Raising a lower bound a few operators at a time: one B=C bond of the molecule B=C=NC

The molecule C₂H₄BN (SMILES B=C=NC, with its heavy atoms numbered from the left). Bond lengths in Å: B–C2 1.37. We keep 4 electrons in 4 localized RHF/6-31G orbitals, and freeze the other 24. Filled in the mean field: 1 = σ(B–C2), 2 = π(B–C2). Empty: 3 = π*(B–C2), 4 = σ*(B–C2).

Let a_p and b_p remove an up and a down electron from orbital p, and E_pq = a_p†a_q + b_p†b_q. Then H = Σ h_pq E_pq + ½ Σ (pq|rs) (E_pq E_rs − δ_qr E_ps) is defined by these rounded integrals, with h_pq = h_qp and (pq|rs) = (qp|rs) = (rs|pq). Any others are set to zero. That can drop small repulsion integrals. With that and the rounding, this H is only a model of the active space. Energies are in millihartree.
h11 = −2422, h22 = −1675, h33 = −1355, h44 = −1120, h12 = 8, h13 = 5, h14 = 139, h23 = 137, h24 = −6, h34 = −8
(11|11) = 688, (11|22) = 485, (11|33) = 473, (11|44) = 632, (22|22) = 429, (22|33) = 426, (22|44) = 470, (33|33) = 448, (33|44) = 477, (44|44) = 624
(12|12) = 70, (13|13) = 28, (14|14) = 126, (23|23) = 120, (24|24) = 30, (34|34) = 41
(11|12) = −6, (11|13) = −2, (11|14) = −72, (11|23) = −58, (11|24) = 3, (11|34) = 4, (22|12) = −2, (22|14) = −32, (22|23) = −37, (22|24) = 3, (22|34) = 3, (33|12) = −2, (33|14) = −41, (33|23) = −42, (33|24) = 2, (33|34) = 3, (44|12) = −4, (44|13) = −2, (44|14) = −57, (44|23) = −38, (44|24) = 2, (44|34) = 3
(12|13) = −15, (12|14) = 3, (12|23) = 5, (12|24) = 3, (12|34) = 49, (13|14) = 2, (13|23) = 2, (13|24) = 25, (13|34) = −10, (14|23) = 93, (14|24) = −2, (14|34) = −3, (23|34) = −2, (24|34) = 2

E₀ is the lowest energy of this finite-basis H for N↑ = 2 up and N↓ = 2 down electrons. Write u_p = a_p†a_p and d_p = b_p†b_p for the occupations. ⟨H⟩ is linear in the moments, the expectation values of normal-ordered products, which make up the reduced density matrices (RDMs). As H is real, we can take the state to be real, so that a product and its adjoint have the same moment. We also average every state over exchanging up and down, so that ⟨d1⟩ = ⟨u1⟩ and so on. Minimizing ⟨H⟩ over all values of the moments that meet a chosen set of necessary conditions is a semidefinite program, and gives a lower bound (the variational 2-RDM method, or bootstrap).

The N-representability conditions that we impose are:
- Sum rules: ⟨(N↑ − 2)X⟩ = ⟨(N↓ − 2)X⟩ = 0, where X is 1, a_p†a_q or b_p†b_q.
- Products of occupations have the moments of some probability distribution over determinants. Any other moment has the box bounds ±0.5.
- The square O†O has ⟨O†O⟩ ≥ 0 for every real combination O of the operators in a chosen basis, so that their moment matrix ⟨A†B⟩ is positive semidefinite. It has a block for each way of changing N↑ and N↓, up to exchanging them: a†a (with b†b and 1), a†b, aa, ba, a†a†, a†b†, a and a†. Complete blocks give the P (pair), Q (hole pair) and G (particle–hole) conditions.

This H is small enough to diagonalize, so we do that first. To make a trial state, we take the main kets of the exact lowest state, and optimize and round their amplitudes. This trial state, which we don't normalize, gives an upper bound. In its kets, pq creates the singlet pair a_p†b_q† + a_q†b_p†, and pp creates a_p†b_p†.
ψ = 500|11 22⟩ − 77|11 33⟩ − 23|22 44⟩ − 13|14 23⟩ + 11|12 34⟩ − 8|11 44⟩ − 7|22 33⟩ + 6|33 44⟩
Its energy is U ≈ −5315.497, and its correlation energy, counted from its first ket, is 38. The orbitals hold 1.99, 1.95, 0.05 and 0.01 electrons. By the gap we mean U minus the lower bound, and by a gain or loss a rise or fall of the lower bound. We also solve with complete blocks beforehand, and use that bound and E₀ to judge our progress and decide when to stop.

We start from 29 operators, and add 14 by a quick search that, after each solve, takes the candidate with the highest estimated gain per operator. That gives this basis:
Complete blocks: a, a†
Block a†a: 1, u1, a1†a2, a1†a4, a2†a1, u2, a3†a2, u3, u4, d1, b1†b4, d2, b2†b3, d3, d4
Block a†b: a1†b1, a1†b4, a2†b2, a2†b3, a3†b2, a3†b3, a4†b4
Block aa: a4a1, a3a2
Block ba: b1a1, b2a2, b3a3, b4a4
Block a†b†: a1†b1†, a1†b4†, a2†b2†, a2†b3†, a3†b3†, a4†b1†, a4†b4†
The bound is then −5423.4.

At each step we look for single operators or small groups that would rule out the current minimizer, and shortlist them, mainly by cheap estimates that use ψ. We try each candidate by solving again, and keep the one that raises the bound most per operator. Those that we show or work through are picked afterwards: the winner, and a sample that favours large gains and violations. Choices are made before rounding, and ties or very near ties are broken arbitrarily. Gains, losses and computed bounds follow from the rounded gaps, so a very small gain or loss shows as zero. Moments, matrix entries, weights and other diagnostics are each rounded from unrounded values, so they can disagree in the last digits, or show as zero when small. Numbers are computed in floating point unless they are called proved. Proved bounds are rounded outwards, and the windows between them come from the printed numbers, as do percentages. By the minimizer we mean the optimal moments, taken near their analytic centre if they aren't unique.

The dual solution is a certificate: it writes ⟨H⟩ as the bound plus nonnegative terms, such as weighted squares. A term's slack is its value in ψ, so the slacks add up to the gap and show where the bound, or ψ, falls short. In a tight certificate, an operator's square can therefore have a large weight only if the operator nearly annihilates ψ. A certificate's split into squares isn't unique, so squares that we quote in different places can come from different splits.

Step 1. The gap is 107.9. We try 52 candidates, and show 14.
Terms with most slack, taking at most one from each block: the square of b1†b4 + 0.65 a1†a4 − 0.39 u3 − 0.37 u2 + … with weight 816 has 22; the square of a1†b4 + 0.61 a4†b4 + 0.43 a1†b1 − 0.22 a2†b3 + … with weight 421 has 8; the square of a1†b1† + 0.24 a2†b2† + 0.16 a4†b4† + 0.05 a2†b3† + … with weight 542 has 6.
(a) The minimizer has ⟨a1†b2†b4a4⟩ = 0.5 (0.00 in ψ; coefficient −8 in ⟨H⟩, counting every term with this moment), ⟨d3a2†a4⟩ = 0.5 (0.00 in ψ; coefficient 8 in ⟨H⟩), ⟨u2⟩ = 0.98, ⟨u3⟩ = 0.02, ⟨u4⟩ = 0.03, ⟨u1u4⟩ = 0, ⟨u2u4⟩ = 0.02 and ⟨u3a1†a4⟩ = 0.00. For O = a1†a4 + u3 − 0.8 b4†b2,
⟨O†O⟩ = [⟨u4⟩ − ⟨u1u4⟩] + ⟨u3⟩ + 0.64[⟨u2⟩ − ⟨u2u4⟩] + 2⟨u3a1†a4⟩ − 1.6⟨a1†b2†b4a4⟩ − 1.6⟨d3a2†a4⟩ = 0.03 + 0.02 + 0.61 + 0.00 − 0.80 − 0.80 = −0.94, against 0.65 in ψ.
Adding b4†b2 would constrain ⟨a1†b2†b4a4⟩, ⟨d3a2†a4⟩ and ⟨d4a2†a4⟩, whose box-bound terms have slack 4 + 2 + 2 = 8. It gains 6.9.
(b) The minimizer has ⟨d3a1†a3⟩ = −0.5 (0.00 in ψ; coefficient 0 in ⟨H⟩), ⟨u1d3⟩ = 0.02 and ⟨u3d3⟩ = 0.02. For O = b1a3 + b3a3,
⟨O†O⟩ = ⟨u1d3⟩ + ⟨u3d3⟩ + 2⟨d3a1†a3⟩ = 0.02 + 0.02 − 1.00 = −0.96, against 0.05 in ψ.
Adding b1a3 would constrain ⟨a1†b3†b4a4⟩ and ⟨d3a1†a3⟩, whose box-bound terms have slack 6 + 4 = 10. It gains 9.7.
(c) The minimizer has ⟨a1†b3†b2a3⟩ = −0.5 (0.00 in ψ; coefficient 8 in ⟨H⟩), ⟨u1u3⟩ = 0.02 and ⟨u2u3⟩ = 0. For O = a1†a3 + 0.7 b2†b3 + 0.7 d3,
⟨O†O⟩ = [⟨u3⟩ − ⟨u1u3⟩] + 0.49[⟨u3⟩ − ⟨u2u3⟩] + 0.49⟨u3⟩ + 1.4⟨a1†b3†b2a3⟩ + 1.4⟨d3a1†a3⟩ = 0.00 + 0.01 + 0.01 − 0.70 − 0.70 = −1.38, against 0.03 in ψ.
Adding a1†a3 would constrain ⟨a1†b3†b1a4⟩, ⟨d2a1†a3⟩, ⟨a1†b3†b2a3⟩ and ⟨d3a1†a3⟩, whose box-bound terms have slack 4 + 4 + 4 + 4 = 16. It gains 21.2.
Gains from other candidates: a3†a4 → 17.9; b1†b3 → 21.1; b2†b1 → 3.4; b3†b4 → 17.7; a1†b3 → 15.9; a2†b1 → 10.9; a4a3 → 3.3; b3a1, b1a3 and b1a4 → 16.9; b4a2 → 5.8; a3†b1† → 17.7; a4†b2† → 8.6.
We keep a1†a3, which moves an electron from π*(B–C2) to σ(B–C2). Since a1†a3 puts an electron into the nearly full σ(B–C2), it nearly annihilates ψ, and its square averages to only 0.0015 there. The new certificate has a1†a3 in the square of u3 + 0.92 u2 − 0.5 b1†b4 − 0.5 b2†b3 − 0.23 a1†a3 + …, with weight 34, and its cross terms with a1†a3 supply all of the coefficient 8 of ⟨a1†b3†b2a3⟩ in ⟨H⟩.

In tables, O combines the new operators, and perhaps some already in the basis, so that its square has a negative average at the minimizer.

Step 2. The gap is 86.7. We try 51 candidates, and show 10.
Slack in each block or other part of the certificate, leaving out any that rounds to zero: box bounds 42, a†a 23, a†b 11, ba 3, a†b† 8.
The off-diagonal moments that lower the minimizer's energy most, relative to ψ, are ⟨a1†b2†b3a4⟩ = −0.14 (−0.05 in ψ; coefficient 372 in ⟨H⟩), ⟨a1†b1†b4a4⟩ = −0.14 (−0.05 in ψ; coefficient 252 in ⟨H⟩), ⟨a1†a2†a4a3⟩ = 0.09 (0.03 in ψ; coefficient −272 in ⟨H⟩) and ⟨a1†b2†b4a3⟩ = −0.15 (−0.02 in ψ; coefficient 100 in ⟨H⟩).
The minimizer has ⟨a1†b4†b3a3⟩ = 0.052 (0.00 in ψ; coefficient −40 in ⟨H⟩), ⟨u1d4⟩ = 0.00 and ⟨u3d3⟩ = 0.02. For O = b4a1 − 0.9 b3a3,
⟨O†O⟩ = ⟨u1d4⟩ + 0.81⟨u3d3⟩ − 1.8⟨a1†b4†b3a3⟩ = 0.000 + 0.016 − 0.094 = −0.078, against 0.022 in ψ.
Adding b4a1 gains 1.2. The new minimizer satisfies this square mainly by moving ⟨a1†b4†b3a3⟩ from 0.052 to 0.000.
Other candidates:
add | O | ⟨O†O⟩ | in ψ | gain
a2†a4 | a2†a4 − 0.7 b1†b4 − 0.7 d3 | −1.4 | 0.02 | 7.9
a3†a4 | a3†a4 − b2†b3 | −1.0 | 0.03 | 12.6
a4†a1 | b1†b4 + b2†b3 + 0.3 a3†a2 + 0.3 a4†a1 | −0.060 | 0.054 | 15.7
b2†b4 | b2†b4 − 0.7 a1†a4 − 0.7 u3 | −1.4 | 0.02 | 8.0
a3†b4 | a2†b3 + a3†b4 | −1.0 | 0.03 | 5.1
b3a2, b4a3, b3a4 | b3a2 − 0.7 b4a3 − 0.7 b3a4 | −1.4 | 0.01 | 9.6
b1a3 | b1a3 − b4a4 | −1.0 | 0.03 | 6.1
b1a4 | b1a4 − 0.9 b3a3 | −0.075 | 0.022 | 1.2
a3†b4† | a2†b3† + a4†b1† − 0.7 a3†b4† | −0.92 | 0.48 | 13.2
We keep a4†a1, which moves an electron from σ(B–C2) to σ*(B–C2).

Step 3. The gap is 71.0. We try 50 candidates, and show 15.
(a) The minimizer has ⟨a1†b4†b3a4⟩ = 0.5 (0.00 in ψ; coefficient −12 in ⟨H⟩), ⟨u4⟩ = 0.02, ⟨u1u4⟩ = 0 and ⟨u3u4⟩ = 0.01. For O = a1†a4 − b3†b4,
⟨O†O⟩ = [⟨u4⟩ − ⟨u1u4⟩] + [⟨u4⟩ − ⟨u3u4⟩] − 2⟨a1†b4†b3a4⟩ = 0.02 + 0.01 − 1.00 = −0.97, against 0.01 in ψ.
Adding b3†b4 would constrain ⟨a1†b4†b3a4⟩, ⟨a1†b3†b4a4⟩, ⟨a2†b3†b4a3⟩ and ⟨d1a3†a4⟩, whose box-bound terms have slack 6 + 6 + 4 + 2 = 18. It gains 19.8.
(b) The minimizer has ⟨a1†b1†b4a3⟩ = −0.5 (0.00 in ψ; coefficient 8 in ⟨H⟩), ⟨u1⟩ = 0.98, ⟨u1d3⟩ = 0.02, ⟨u1d4⟩ = 0.01, ⟨u4d4⟩ = 0.01 and ⟨d4a1†a4⟩ = 0.00. For O = a1†b4 − a4†b4 − 0.8 a3†b1,
⟨O†O⟩ = [⟨u4⟩ − ⟨u1d4⟩] + [⟨u4⟩ − ⟨u4d4⟩] + 0.64[⟨u1⟩ − ⟨u1d3⟩] + 2⟨d4a1†a4⟩ + 1.6⟨a1†b1†b4a3⟩ − 1.6⟨a1†b4†b3a4⟩ = 0.01 + 0.01 + 0.61 + 0.00 − 0.80 − 0.80 = −0.97, against 0.63 in ψ.
Adding a3†b1 would constrain ⟨a1†b4†b3a4⟩, ⟨a1†b2†b3a3⟩ and ⟨a1†b1†b4a3⟩, whose box-bound terms have slack 6 + 4 + 4 = 14. It gains 13.7.
(c) The minimizer has ⟨a1†b4†b2a4⟩ = 0.5 (0.00 in ψ; coefficient −8 in ⟨H⟩) and ⟨u2u4⟩ = 0.00. For O = a1†a4 − b2†b4,
⟨O†O⟩ = [⟨u4⟩ − ⟨u1u4⟩] + [⟨u4⟩ − ⟨u2u4⟩] − 2⟨a1†b4†b2a4⟩ = 0.02 + 0.02 − 1.00 = −0.96, against 0.01 in ψ.
Adding b2†b4 would constrain ⟨a1†b4†b2a4⟩, ⟨a1†b2†b4a4⟩, ⟨d3a2†a4⟩, ⟨d4a2†a4⟩ and 2 more, whose box-bound terms have slack 4 + 4 + 1 + 1 + 1 = 11. It gains 12.0.
Gains from other candidates: a2†a4 → 7.8; a3†a4 → 12.6; b1†b3 → 7.8; b3†b2 → 17.0; b4†b1 → 11.0; b4†b3 → 17.8; b3a1 → 6.1; b1a3 → 6.1; b2a4 → 5.8; b3a4 → 3.3; a3†b4† → 13.2; a4†b3† → 11.2.
We keep b3†b4, which moves an electron from σ*(B–C2) to π*(B–C2). Since b3†b4 takes an electron from the nearly empty σ*(B–C2), it nearly annihilates ψ, and its square averages to only 0.0050 there. The new certificate has b3†b4 in the square of b3†b4 − 0.58 b1†b4 + 0.55 a2†a1 + 0.4 a1†a2 + …, with weight 51.

Step 4. The gap is 51.2. We try 50 candidates, and show 10.
(a) The minimizer has ⟨a1†b2†b3a3⟩ = −0.5 (0.00 in ψ; coefficient 8 in ⟨H⟩), ⟨u2⟩ = 0.97, ⟨u3⟩ = 0.03, ⟨u1u3⟩ = 0.02 and ⟨u2u3⟩ = 0. For O = a1†a3 + 0.4 b3†b2,
⟨O†O⟩ = [⟨u3⟩ − ⟨u1u3⟩] + 0.16[⟨u2⟩ − ⟨u2u3⟩] + 0.8⟨a1†b2†b3a3⟩ = 0.01 + 0.16 − 0.40 = −0.23, against 0.16 in ψ.
Adding b3†b2 would constrain ⟨a1†b2†b3a3⟩, whose box-bound term has slack 4. It gains 16.6.
(b) The minimizer has ⟨a1†b4†b2a4⟩ = 0.5 (0.00 in ψ; coefficient −8 in ⟨H⟩), ⟨u1⟩ = 0.98, ⟨u4⟩ = 0.02, ⟨u1d2⟩ = 0.96 and ⟨u4d4⟩ = 0.01. For O = a2†b1 + a4†b4,
⟨O†O⟩ = [⟨u1⟩ − ⟨u1d2⟩] + [⟨u4⟩ − ⟨u4d4⟩] − 2⟨a1†b4†b2a4⟩ = 0.02 + 0.01 − 1.00 = −0.97, against 0.03 in ψ.
Adding a2†b1 would constrain ⟨a1†b4†b2a4⟩, whose box-bound term has slack 4. It gains 4.0.
(c) The minimizer has ⟨u1u4⟩ = 0 and ⟨u2u4⟩ = 0.01. For O = a2†a4 − b1†b4,
⟨O†O⟩ = [⟨u4⟩ − ⟨u2u4⟩] + [⟨u4⟩ − ⟨u1u4⟩] − 2⟨a1†b4†b2a4⟩ = 0.01 + 0.02 − 1.00 = −0.97, against 0.01 in ψ.
Adding a2†a4 would constrain ⟨a1†b4†b2a4⟩, ⟨d3a2†a4⟩ and ⟨d4a2†a4⟩, whose box-bound terms have slack 4 + 2 + 2 = 8. It gains 8.2.
Gains from other candidates: a2†a3 → 10.2; a3†a4 → 4.2; a4†a3 → 0.6; b2†b4 → 12.2; a1†b2 → 5.7; b1a2 → 7.9; a3†b4† → 4.0.
We keep b3†b2, which moves an electron from π(B–C2) to π*(B–C2).

Step 5. The gap is 34.6. We try 50 candidates, and show 8.
Slack by part: box bounds 20.0, determinants 0.2, a†a 5.4, a†b 6.9, ba 0.3, a†b† 1.8.
Terms with most slack: the square of a1†b4 + 0.21 a4†b4 + 0.1 a1†b1 − 0.08 a3†b2 + … with weight 606 has 4.4; 8.0(0.5 + ⟨a1†b1†b4a3⟩) has 4.0.
Off the diagonal, the energy is lowered most by ⟨a1†b2†b3a4⟩ = −0.072 (−0.047 in ψ; coefficient 372 in ⟨H⟩), ⟨a1†b2†b4a3⟩ = −0.09 (−0.02 in ψ; coefficient 100 in ⟨H⟩), ⟨d1a2†a4⟩ = −0.5 (0.00 in ψ; coefficient 12 in ⟨H⟩) and ⟨d2a2†a4⟩ = −0.5 (0.00 in ψ; coefficient 12 in ⟨H⟩).
The minimizer has ⟨a1†b4†b2a4⟩ = 0.5 (0.00 in ψ; coefficient −8 in ⟨H⟩), ⟨u1⟩ = 0.99, ⟨u2⟩ = 0.97, ⟨u4⟩ = 0.01, ⟨u1d4⟩ = 0.00 and ⟨u2d4⟩ = 0.01. For O = a2†b4† − a4†b1†,
⟨O†O⟩ = [1 − ⟨u2⟩ − ⟨u4⟩ + ⟨u2d4⟩] + [1 − ⟨u1⟩ − ⟨u4⟩ + ⟨u1d4⟩] − 2⟨a1†b4†b2a4⟩ = 0.03 + 0.00 − 1.00 = −0.97, against 0.03 in ψ.
Adding a2†b4† would constrain ⟨a1†b4†b2a4⟩, ⟨a2†b4†b3a3⟩, ⟨d2a2†a4⟩ and ⟨d4a2†a4⟩, whose box-bound terms have slack 4.0 + 4.0 + 1.5 + 0.5 = 10.0. It gains 9.2.
Other candidates:
add | O | ⟨O†O⟩ | in ψ | gain
a2†a3 | a2†a3 − b3†b4 | −1.0 | 0.03 | 4.9
a3†a1 | b1†b4 + 0.4 a3†a1 | −0.23 | 0.16 | 4.2
b2†b4 | a1†a4 − b2†b4 | −1.0 | 0.01 | 11.9
b4†b2 | a1†a4 + u4 − 0.8 b4†b2 | −1.0 | 0.63 | 11.1
a2†b1 | a2†b1 + a4†b4 | −1.0 | 0.03 | 4.0
b3a4 | b3a4 + 0.4 b1a1 | −0.24 | 0.16 | 3.8
a4†b2† | a1†b4† − a4†b2† | −1.0 | 0.03 | 9.2
We keep b2†b4, which moves an electron from σ*(B–C2) to π(B–C2). The new certificate has b2†b4 in the square of a1†a3 + 0.85 b2†b4 − 0.37 b1†b4 − 0.04 a1†a4 + …, with weight 109, and its cross terms with b2†b4 supply all of the coefficient −8 of ⟨a1†b4†b2a4⟩ in ⟨H⟩.

Step 6. The gap is 22.66. We try 50 candidates.
Slack by part: box bounds 8.0, determinants 0.1, a†a 6.3, a†b 6.4, ba 0.3, a†b† 1.6.
Off the diagonal, the energy is lowered most by ⟨a1†b2†b3a4⟩ = −0.074 (−0.047 in ψ; coefficient 372 in ⟨H⟩), ⟨a1†b2†b4a3⟩ = −0.09 (−0.02 in ψ; coefficient 100 in ⟨H⟩), ⟨a1†b1†b4a4⟩ = −0.070 (−0.046 in ψ; coefficient 252 in ⟨H⟩) and ⟨a1†b1†b4a3⟩ = −0.5 (0.00 in ψ; coefficient 8 in ⟨H⟩).
As a check, we then solve for each operator not yet in block a†a, with these gains: a2†a3 → 4.74; a2†a4 → 0.25; a3†a1 → 6.22; a3†a4 → 5.65; a4†a2 → 0.43; a4†a3 → 5.45; b1†b2 → 0.92; b1†b3 → 4.31; b2†b1 → 3.08; b3†b1 → 4.27; b4†b1 → 5.52; b4†b2 → 2.13; b4†b3 → 4.31.
And for each not yet in block a†b: a1†b2 → 0.10; a1†b3 → 0.15; a2†b1 → 0.10; a2†b4 → 0.15; a3†b1 → 4.06; a3†b4 → 4.01; a4†b1 → 2.47; a4†b2 → 0.15; a4†b3 → 3.55.
And for each not yet in block ba: b2a1 → 0.06; b3a1 → 0.04; b4a1 → 0.01; b1a2 → 0.06; b3a2 → 0.15; b4a2 → 3.96; b1a3 → 0.04; b2a3 → 0.15; b4a3 → 4.04; b1a4 → 0.01; b2a4 → 3.96; b3a4 → 4.04.
And for each not yet in block a†b†: a1†b2† → 0.11; a1†b3† → 0.01; a2†b1† → 0.10; a2†b4† → 3.90; a3†b1† → 0.05; a3†b2† → 0.30; a3†b4† → 4.08; a4†b2† → 3.89; a4†b3† → 4.08.
The best of these is also the best of our candidates. We keep a3†a1, which moves an electron from σ(B–C2) to π*(B–C2).

Step 7. The gap is 16.44. We try 49 candidates, and show 8.
Terms with most slack: 8.0(0.5 − ⟨a2†b4†b3a3⟩) has 4.0; the square of b1†b4 + 0.36 a1†a4 + 0.31 b2†b3 − 0.16 b3†b4 + … with weight 1067 has 2.8.
(a) The minimizer has ⟨a2†b4†b3a3⟩ = 0.5 (0.00 in ψ; coefficient −8 in ⟨H⟩), ⟨u2⟩ = 0.97, ⟨u3⟩ = 0.03, ⟨u2u3⟩ = 0 and ⟨u3u4⟩ = 0.01. For O = a4†a3 − 0.4 b3†b2,
⟨O†O⟩ = [⟨u3⟩ − ⟨u3u4⟩] + 0.16[⟨u2⟩ − ⟨u2u3⟩] − 0.8⟨a2†b4†b3a3⟩ = 0.02 + 0.16 − 0.40 = −0.22, against 0.18 in ψ.
Adding a4†a3 gains 6.25.
(b) The minimizer has ⟨u4⟩ = 0.01. For O = a2†a3 − b3†b4,
⟨O†O⟩ = [⟨u3⟩ − ⟨u2u3⟩] + [⟨u4⟩ − ⟨u3u4⟩] − 2⟨a2†b4†b3a3⟩ = 0.03 + 0.00 − 1.00 = −0.97, against 0.03 in ψ.
Adding a2†a3 gains 5.33.
Gains from other candidates: a3†a4 → 5.90; a3†b4 → 3.99; a4†b3 → 3.68; b2a3 → 0.30; b2a4 → 3.98; a4†b2† → 3.85.
We keep a4†a3, which moves an electron from π*(B–C2) to σ*(B–C2).

If a square averages to −v at the minimizer, forcing it up to zero should raise the bound by about kv²/2, where k is its stiffness. A new operator often gains more than that, since it allows other squares too. One extra solve gives the stiffness of every square: 1/k = gᵀ(∇²Φ)⁻¹g, where g is the gradient of that average with respect to the independent moments, and Φ = −μ Σ log det is the interior-point solver's barrier, summed over the blocks and scalar inequalities, at the central path's point with μ = gap/200. These estimates can be a poor guide, so we leave them out at steps where box bounds account for much of the gap, and out of a step's table, or its set of worked examples, if that has an estimate far above the gap.

Step 8. The gap is 10.19. We try 48 candidates, and show 11.
Terms with most slack: the square of b1†b4 + 0.47 a1†a4 + 0.42 b2†b3 − 0.21 + … with weight 826 has 2.6; the square of a2†b2 − 0.8 a3†b3 − 0.3 a2†b3 − 0.3 a1†b1 + … with weight 149 has 1.7.
(a) The minimizer has ⟨u1d2⟩ = 0.962 (0.970 in ψ) and ⟨a1†b2†b1a2⟩ = −0.003 (0.002 in ψ; coefficient 140 in ⟨H⟩). For A = a2†b1†, B = a1†b2† and C = a4†b3†,
⟨A†A⟩ = 1 − ⟨u1⟩ − ⟨u2⟩ + ⟨u1d2⟩ = 0.001
⟨A†B⟩ = ⟨a1†b2†b1a2⟩ = −0.003, ⟨B†B⟩ = 1 − ⟨u1⟩ − ⟨u2⟩ + ⟨u1d2⟩ = 0.001
⟨A†C⟩ = ⟨a1†b2†b4a3⟩ = −0.063, ⟨B†C⟩ = ⟨a1†b2†b3a4⟩ = −0.05, ⟨C†C⟩ = 1 − ⟨u3⟩ − ⟨u4⟩ + ⟨u3d4⟩ = 0.96
So O = A + 0.9B + 0.1C has ⟨O†O⟩ = −0.016, against 0.0057 in ψ.
Adding a1†b2†, a2†b1† and a4†b3† would give the enlarged matrix the lowest eigenvalue −0.0086, whose eigenvector's square has stiffness 15000, which suggests a gain of 0.55. They gain 0.32, and separately they gain 0.02, 0.02 and 0.01.
(b) The minimizer has ⟨u1d2⟩ = 0.962 (0.970 in ψ) and ⟨a1†b2†b4a3⟩ = −0.06 (−0.02 in ψ; coefficient 100 in ⟨H⟩). For A = a1†b2† and B = a3†b4†,
⟨A†A⟩ = 1 − ⟨u1⟩ − ⟨u2⟩ + ⟨u1d2⟩ = 0.0008
⟨A†B⟩ = ⟨a1†b2†b4a3⟩ = −0.063, ⟨B†B⟩ = 1 − ⟨u3⟩ − ⟨u4⟩ + ⟨u3d4⟩ = 0.96
So O = A + 0.06B has ⟨O†O⟩ = −0.0033, against 0.0037 in ψ.
Adding a1†b2† and a3†b4† would give eigenvalue −0.0037 and stiffness 30000, so we expect 0.21. They gain 0.13, and separately they gain 0.02 and 0.01.
(c) The minimizer has ⟨a2†b4†b3a3⟩ = 0.023 (0.000 in ψ; coefficient −8 in ⟨H⟩), ⟨u2⟩ = 0.97, ⟨u3⟩ = 0.029, ⟨u4⟩ = 0.010, ⟨u2u3⟩ = 0.000, ⟨u3u4⟩ = 0.004, ⟨a2†a4⟩ = −0.001, ⟨u3a2†a4⟩ = 0.000 and ⟨a2†b2†b3a3⟩ = −0.155. For O = a2†a3 − b3†b4 + 0.2 b3†b2,
⟨O†O⟩ = [⟨u3⟩ − ⟨u2u3⟩] + [⟨u4⟩ − ⟨u3u4⟩] + 0.04[⟨u2⟩ − ⟨u2u3⟩] − 2⟨a2†b4†b3a3⟩ + 0.4⟨a2†b2†b3a3⟩ − 0.4[⟨a2†a4⟩ − ⟨u3a2†a4⟩] = 0.029 + 0.006 + 0.039 − 0.046 − 0.062 + 0.000 = −0.034, against 0.010 in ψ.
Adding a2†a3 would give eigenvalue −0.022 and stiffness 370, so we expect 0.09. It gains 2.16.
Gains from other candidates: a3†a4 → 0.38; b1†b2 → 1.28; b2†b1 → 2.12; b4†b1 → 1.98; a4†b1 → 1.57; b4a2 → 0.08; a1†b2† → 0.02; a4†b2† → 0.04.
We keep a2†a3, which moves an electron from π*(B–C2) to π(B–C2). To see why a2†a3 and b3†b2 go together, note that a2†a3|11 33⟩ = b3†b2|11 22⟩. These kets have amplitudes −77 and 500 in ψ, so they cancel in a2†a3 + 0.15 b3†b2. Its square averages to 0.0030 in ψ, against 0.026 for a2†a3 alone. The new certificate has a2†a3 in the square of b1†b4 + 0.67 b2†b3 + 0.51 a2†a3 − 0.2 a1†a4 + …, with weight 409.

Step 9. The gap is 8.03. We try 40 candidates.
Off the diagonal, the energy is lowered most by ⟨a1†a2†a4a3⟩ = 0.038 (0.025 in ψ; coefficient −272 in ⟨H⟩), ⟨a1†b2†b3a4⟩ = −0.056 (−0.047 in ψ; coefficient 372 in ⟨H⟩) and ⟨a1†b2†b4a3⟩ = −0.056 (−0.022 in ψ; coefficient 100 in ⟨H⟩).
As a check, we then solve for each operator not yet in block a†a, with these gains: a2†a4 → 0.33; a3†a4 → 0.49; a4†a2 → 0.48; b1†b2 → 1.46; b1†b3 → 0.41; b2†b1 → 2.50; b3†b1 → 0.89; b4†b1 → 1.38; b4†b2 → 0.09; b4†b3 → 1.35.
And for each not yet in block a†b: a1†b2 → 0.00; a1†b3 → 0.00; a2†b1 → 0.00; a2†b4 → 0.00; a3†b1 → 0.00; a3†b4 → 0.00; a4†b1 → 0.69; a4†b2 → 0.00; a4†b3 → 0.00.
And for each not yet in block a†b†: a1†b2† → 0.02; a1†b3† → 0.00; a2†b1† → 0.02; a2†b4† → 0.00; a3†b1† → 0.00; a3†b2† → 0.22; a3†b4† → 0.00; a4†b2† → 0.00; a4†b3† → 0.00.
The same check in blocks aa and ba gives only gains that round to zero.
The best of these is also the best of our candidates. We keep b2†b1, which moves an electron from σ(B–C2) to π(B–C2). The new certificate has b2†b1 in the square of b3†b4 + 0.38 b2†b1 + 0.25 a2†a1 − 0.16 a4†a3 + …, with weight 634, and its cross terms with b2†b1 supply 118 of the coefficient 140 of ⟨a1†b2†b1a2⟩ in ⟨H⟩.

Step 10. The gap is 5.53. We try 44 candidates, and show 7.
Slack by part: determinants 0.1, a†a 3.8, a†b 0.6, aa 0.5, ba 0.1, a†b† 0.4.
Terms with most slack: the square of b1†b4 + 0.43 b2†b4 + 0.38 b2†b3 + 0.23 a2†a3 + … with weight 897 has 1.4; the square of a3a2 + 0.08 a4a1 with weight 901 has 0.5; the square of a1†b4† + 0.82 a2†b3† − 0.59 a4†b1† − 0.13 a1†b1† + … with weight 210 has 0.39.
Off the diagonal, the energy is lowered most by ⟨a1†a2†a4a3⟩ = 0.038 (0.025 in ψ; coefficient −272 in ⟨H⟩), ⟨a1†b2†b4a3⟩ = −0.053 (−0.022 in ψ; coefficient 100 in ⟨H⟩) and ⟨a1†b1†b4a4⟩ = −0.055 (−0.046 in ψ; coefficient 252 in ⟨H⟩).
add | lowest eigenvector of the enlarged matrix | eigenvalue −v | eigenvector's square in ψ | k | kv²/2 | gain
a3†a4 | 0.6 a3†a4 + 0.6 b3†b4 + 0.3 a2†a1 + 0.3 b2†b1 + … | −0.0036 | 0.00046 | 37000 | 0.24 | 0.59
b1†b2 | 0.6 b3†b4 − 0.5 b1†b2 + 0.3 a1†a3 + 0.2 a2†a1 + … | −0.0014 | 0.0025 | 64000 | 0.06 | 0.34
b4†b1 | 0.6 a2†a3 + 0.6 b2†b3 + 0.4 a1†a4 + 0.07 b4†b1 + … | −0.0028 | 0.00085 | 260000 | 1.0 | 1.26
a4†b1 | 0.7 a1†b4 + 0.7 a2†b3 − 0.1 a3†b2 − 0.07 a4†b1 + … | −0.0055 | 0.0012 | 100000 | 1.5 | 0.77
a2a1 | a3a2 + 0.1 a4a1 + 0.016 a2a1 | −0.00024 | 0.00074 | 460000 | 0.01 | 0.03
b2a1, b1a2, b4a3 | b4a3 + 0.1 b3a3 − 0.1 b4a4 + 0.05 b2a1 + … | −0.0058 | 0.0012 | 47000 | 0.79 | 0.25
a1†b2†, a3†b4†, a4†b3† | a1†b2† + 0.2 a2†b2† − 0.1 a1†b1† + 0.05 a3†b4† + … | −0.0059 | 0.0011 | 34000 | 0.59 | 0.27
We keep b4†b1, which moves an electron from σ(B–C2) to σ*(B–C2).

Step 11. The gap is 4.27. We try 43 candidates, and show 8.
add | eigenvector | −v | in ψ | k | kv²/2 | gain
a3†a4 | 0.6 a3†a4 + 0.6 b3†b4 + 0.3 a2†a1 + 0.3 b2†b1 + … | −0.0037 | 0.00045 | 30000 | 0.21 | 0.56
a4†a2, b1†b3 | 0.8 b1†b3 + 0.5 b2†b4 − 0.3 a1†a2 − 0.1 a4†a3 + … | −0.0033 | 0.0017 | 68000 | 0.37 | 0.92
b4†b3 | 0.9 a1†a2 + 0.3 a4†a3 + 0.2 b4†b3 + 0.1 b3†b4 + … | −0.0016 | 0.0014 | 170000 | 0.22 | 0.26
a4†b1 | 0.7 a1†b4 + 0.6 a2†b3 − 0.1 a3†b2 − 0.07 a4†b1 + … | −0.0053 | 0.0012 | 110000 | 1.5 | 0.92
b2a1, b1a2, b4a3 | b4a3 − 0.1 b4a4 + 0.05 b1a2 + 0.05 b2a1 + … | −0.0056 | 0.0010 | 51000 | 0.80 | 0.26
a1†b2†, a3†b4†, a4†b3† | a1†b2† − 0.09 a1†b1† + 0.05 a4†b3† + 0.05 a3†b4† + … | −0.0057 | 0.0011 | 51000 | 0.83 | 0.30
a2†b1† | 0.7 a2†b1† − 0.6 a1†b1† − 0.2 a2†b2† − 0.08 a1†b4† + … | −0.00079 | 0.0018 | 26000 | 0.01 | 0.01
a2†b1†, a3†b4†, a4†b3† | a2†b1† − 0.09 a1†b1† + 0.05 a3†b4† + 0.05 a4†b3† + … | −0.0057 | 0.0011 | 50000 | 0.81 | 0.29
We keep a4†b1, which moves an electron from σ(B–C2) to σ*(B–C2) and flips its spin. Note that a1†b4|22 44⟩ = −a4†b1|11 22⟩. These kets have amplitudes −23 and 500 in ψ, so they cancel in a1†b4 − 0.046 a4†b1. Its square averages to 0.00049 in ψ, against 0.0027 for a1†b4 alone. The new certificate has a4†b1 in the square of a1†b4 + 0.22 a2†b3 − 0.07 a3†b2 − 0.06 a4†b1 + …, with weight 349, and its cross terms with a4†b1 supply 41 of the coefficient 252 of ⟨a1†b1†b4a4⟩ in ⟨H⟩.

Step 12. The gap is 3.35. We try 37 candidates, and show 12.
Slack by part: determinants 0.09, a†a 1.99, a†b 0.43, aa 0.30, ba 0.03, a†b† 0.51.
Terms with most slack: the square of b3†b4 + 0.4 b2†b1 + 0.24 a2†a1 − 0.13 a1†a2 + … with weight 636 has 0.8; the square of a1†b4† − 0.76 a4†b1† + 0.6 a2†b3† − 0.09 a1†b1† + … with weight 364 has 0.5.
(a) The minimizer has ⟨a1†b3†b4a2⟩ = −0.0071 (−0.0043 in ψ; coefficient 196 in ⟨H⟩) and ⟨a1†a3†a4a2⟩ = −0.0114 (−0.0093 in ψ; coefficient −176 in ⟨H⟩). For A = a3†a4, B = b3†b4, C = a2†a1 and D = b2†b1,
⟨A†A⟩ = ⟨u4⟩ − ⟨u3u4⟩ = 0.0064
⟨A†B⟩ = ⟨a3†b4†b3a4⟩ = −0.0004, ⟨B†B⟩ = ⟨u4⟩ − ⟨u3u4⟩ = 0.0064
⟨A†C⟩ = ⟨a1†a3†a4a2⟩ = −0.0114, ⟨B†C⟩ = ⟨a1†b3†b4a2⟩ = −0.0071, ⟨C†C⟩ = ⟨u1⟩ − ⟨u1u2⟩ = 0.028
⟨A†D⟩ = ⟨a1†b3†b4a2⟩ = −0.0071, ⟨B†D⟩ = ⟨a1†a3†a4a2⟩ = −0.0114, ⟨C†D⟩ = ⟨a1†b2†b1a2⟩ = 0.001, ⟨D†D⟩ = ⟨u1⟩ − ⟨u1u2⟩ = 0.028
So O = A + B + 0.6C + 0.6D has ⟨O†O⟩ = −0.012, against 0.0017 in ψ.
Adding a3†a4 would give eigenvalue −0.0045 and stiffness 46000, so we expect 0.47. It gains 0.65.
(b) The minimizer has ⟨a1†b2†b1a3⟩ = 0.0024 (0.0000 in ψ; coefficient −60 in ⟨H⟩) and ⟨u1u3⟩ = 0.0273 (0.0252 in ψ). For A = a1†a3, B = b1†b2 and C = a4†a3,
⟨A†A⟩ = ⟨u3⟩ − ⟨u1u3⟩ = 0.00090
⟨A†B⟩ = ⟨a1†b2†b1a3⟩ = 0.00243, ⟨B†B⟩ = ⟨u2⟩ − ⟨u1u2⟩ = 0.0058
⟨A†C⟩ = −⟨u3a1†a4⟩ = −0.0001, ⟨B†C⟩ = ⟨a1†b3†b4a2⟩ = −0.0071, ⟨C†C⟩ = ⟨u3⟩ − ⟨u3u4⟩ = 0.027
So O = A − 0.5B − 0.1C has ⟨O†O⟩ = −0.00050, against 0.0025 in ψ.
Adding b1†b2 would give eigenvalue −0.0012 and stiffness 67000, so we expect 0.05. It gains 0.18.
Gains from other candidates: a2†a4 → 0.10; b1†b2 and b4†b3 → 0.84; b1†b3 → 0.17; b4†b2 → 0.16; a1†b3 and a4†b2 → 0.15; a2†b4 → 0.02; b2a1 and b3a4 → 0.13; b4a3 → 0.01; a1†b2† → 0.02; a3†b2† → 0.17.
We keep a3†a4, which moves an electron from σ*(B–C2) to π*(B–C2).

Step 13. The gap is 2.703. We try 45 candidates, and show 10.
(a) The minimizer has ⟨u2d4⟩ = 0.0065 (0.0032 in ψ). For A = a1†b4, B = a2†b4, C = a4†b1 and D = a3†b2,
⟨A†A⟩ = ⟨u4⟩ − ⟨u1d4⟩ = 0.00280
⟨A†B⟩ = −⟨d4a1†a2⟩ = 0.00014, ⟨B†B⟩ = ⟨u4⟩ − ⟨u2d4⟩ = 0.00011
⟨A†C⟩ = −⟨a1†b1†b4a4⟩ = 0.0465, ⟨B†C⟩ = −⟨a1†b2†b4a4⟩ = −0.0066, ⟨C†C⟩ = ⟨u1⟩ − ⟨u1d4⟩ = 0.99
⟨A†D⟩ = −⟨a1†b2†b4a3⟩ = 0.024, ⟨B†D⟩ = −⟨a2†b2†b4a3⟩ = 0.001, ⟨C†D⟩ = −⟨a1†b3†b4a2⟩ = 0.00, ⟨D†D⟩ = ⟨u2⟩ − ⟨u2d3⟩ = 0.97
So O = A − 0.9B − 0.05C − 0.02D has ⟨O†O⟩ = −0.00067, against 0.0022 in ψ.
Adding a2†b4 would give eigenvalue −0.00055 and stiffness 16000, so we expect 0.002. It gains 0.005.
(b) The minimizer has ⟨a1†b3†b1a3⟩ = −0.0034 (−0.0011 in ψ; coefficient 56 in ⟨H⟩), ⟨u1u3⟩ = 0.0266 (0.0252 in ψ) and ⟨u3⟩ = 0.0274. For O = a1†a3 + b1†b3,
⟨O†O⟩ = 2[⟨u3⟩ − ⟨u1u3⟩] + 2⟨a1†b3†b1a3⟩ = 0.0016 − 0.0068 = −0.0052, against 0.00069 in ψ.
Adding b1†b3 would give eigenvalue −0.0030 and stiffness 120000, so we expect 0.54. It gains 0.563.
Gains from other candidates: a2†a4 → 0.146; a1†b3 and a4†b2 → 0.153; b1a2, b4a3 and b3a4 → 0.198; b4a3 → 0.000; b4a3 and b3a4 → 0.131; b3a4 → 0.000; a2†b1† → 0.008; a3†b2† → 0.359.
We keep b1†b3, which moves an electron from π*(B–C2) to σ(B–C2).

Steps 14 to 17, showing only what we keep:
step | gap | add | O | ⟨O†O⟩ | in ψ | gain
14 | 2.140 | a3†b2† | a1†b4† − a4†b1† + 0.9 a2†b3† − 0.9 a3†b2† | −0.0047 | 0.00018 | 0.366
15 | 1.774 | a4†a2 | b2†b4 + 0.9 b1†b3 + 0.05 a4†a2 + 0.04 a3†a1 | −0.0014 | 0.0016 | 0.146
16 | 1.628 | a2†a4 | a2†a4 + b2†b4 | −0.0035 | 0.00081 | 0.137
17 | 1.491 | b1†b2, b4†b3 | a1†a2 + b1†b2 + 0.4 a4†a3 + 0.4 b4†b3 | −0.0054 | 0.0012 | 0.356

With 18 operators added, the bound is −5316.632 and the gap is 1.135. We stop here, because little is left to gain in this way.

To judge what completing one block would gain, we can add up kv²/2 over the negative eigenvectors that it would have at the last minimizer:
block | lowest eigenvalue | Σ kv²/2 | gain
a†a | −0.00064 | 0.027 | 0.029
a†b | −0.0037 | 0.37 | 0.157
aa | −0.00010 | 0.009 | 0.024
ba | −0.0036 | 0.42 | 0.172
a†a† | −0.00010 | 0.009 | 0.024
a†b† | −0.0036 | 0.22 | 0.152
Completing every block, which gives all of P, Q and G, would leave a gap of 0.914. Adding the T1 and T2 conditions as well, ⟨O†O + OO†⟩ ≥ 0 for every cubic O, would leave 0.027.

The sum-of-squares certificate for the conditions that we chose, rounded to rational numbers and verified in exact arithmetic, proves E₀ ≥ −5316.632. These are some of its main squares:
weight | operator | slack
931 | b1†b4 + 0.46 a1†a4 + 0.28 b2†b3 + 0.12 a2†a3 + … | 0.16
367 | a1†b4 + 0.36 a2†b3 + 0.13 a4†b4 + 0.08 a1†b1 + … | 0.01
240 | a1†a4 + 0.28 b3†b4 − 0.24 b2†b3 − 0.14 b1†b3 + … | 0.04
187 | b4a4 + 0.45 b3a3 + 0.09 b2a2 + 0.06 b1a1 | 0.004
160 | b2†b3 + 0.99 a2†a3 + 0.15 a3†a2 − 0.26 + … | 0.19
115 | a1†b1† + 0.89 a2†b2† + 0.15 a3†b3† + 0.06 a4†b4† + … | 0.01
Note that b4a4|22 44⟩ = b1a1|11 22⟩. These kets have amplitudes −23 and 500 in ψ, so they cancel in b4a4 + 0.046 b1a1. Its square averages to 0.00027 in ψ, against 0.0024 for b4a4 alone.

With the trial state, we have proved −5316.632 ≤ E₀ ≤ −5315.496, a window of 1.136, or 3.0% of ψ's correlation energy. Our earlier diagonalization gave E₀ ≈ −5315.524, so the lower bound is off by 1.108 and the upper by 0.028.